Onsager's bound for 70 line charges in a round harmonic trap

70 classical line charges (or point vortices) move in a plane: 30 of kind A (charge q = 1, stiffness s = 1) and 40 of kind B (charge q = 2, stiffness s = 4). A pair at distance r has the energy −qq′ ln r, and the trap gives each particle qsρ²/2, where ρ is its distance from the centre. Enclose the lowest energy E₀.

Bounds are rounded outwards (lower ones down, upper ones up). Percentage gaps come from the printed bounds.

Onsager's idea is to smear each charge over a disc of radius a. By Newton's theorem that can only lower the repulsions, and it adds the self-energy q²(1/8 − ½ ln a). The result is a charged fluid, whose energy is convex in its density, so it can't lie below the fluid's equilibrium.

The fluid. A layer that encloses the charge y balances at ρ² = y/s, and adds (y/2)(1 − ln(y/s)) per unit charge, whose integral is y²(3/8 − ¼ ln(y/s)). Stiffer kinds lie inside, with empty gaps between them.
kind | y | ρ | energy
B | 0 to 80 | 0 to 4.472 | −2393.17
A | 80 to 110 | 8.944 to 10.488 | −5070.21
The total is −7463.38.

Smearing also raises a particle's trap energy by (1/4)qsa². The two costs are least at a² = q/s, when the disc has the fluid's density, and then total q²(3/8 − ½ ln a). The table uses the unrounded a.
kind | a | cost each | cost in all
A | 1 | 0.375 | 11.25
B | 0.7071 | 2.19315 | 87.73
Subtracting 98.98 gives E₀ ≥ −7562.36.

The best of 300 numerical descents gives −7562.36 ≤ E₀ ≤ −7561.33. Its particles lie at these ρ:
kind | fluid | crystal | 2a | median distance to the nearest particle of any kind
A | 8.94–10.49 | 30 at 9.72 | 2.00 | 2.03
B | 0.00–4.47 | 1 at 0.01, 7 at 1.41–1.42, 13 at 2.57–2.71, 19 at 3.85–3.89 | 1.41 | 1.25

Overlapping discs account for 10.0% of the gap (uncertified, from unrounded values): 72 BB pairs within 1.41, the closest at 1.22. The rest is the smeared crystal's energy above the fluid's. Relative to Σq² = 190, the gap is 0.54%. Other shapes, each at its best size, do no better:
smearing | lower bound | gap
hollow rings | −7571.6 | 5.4%
Gaussian clouds | −7566.03 | 2.5%
discs of one radius, 0.737 | −7563.66 | 1.2%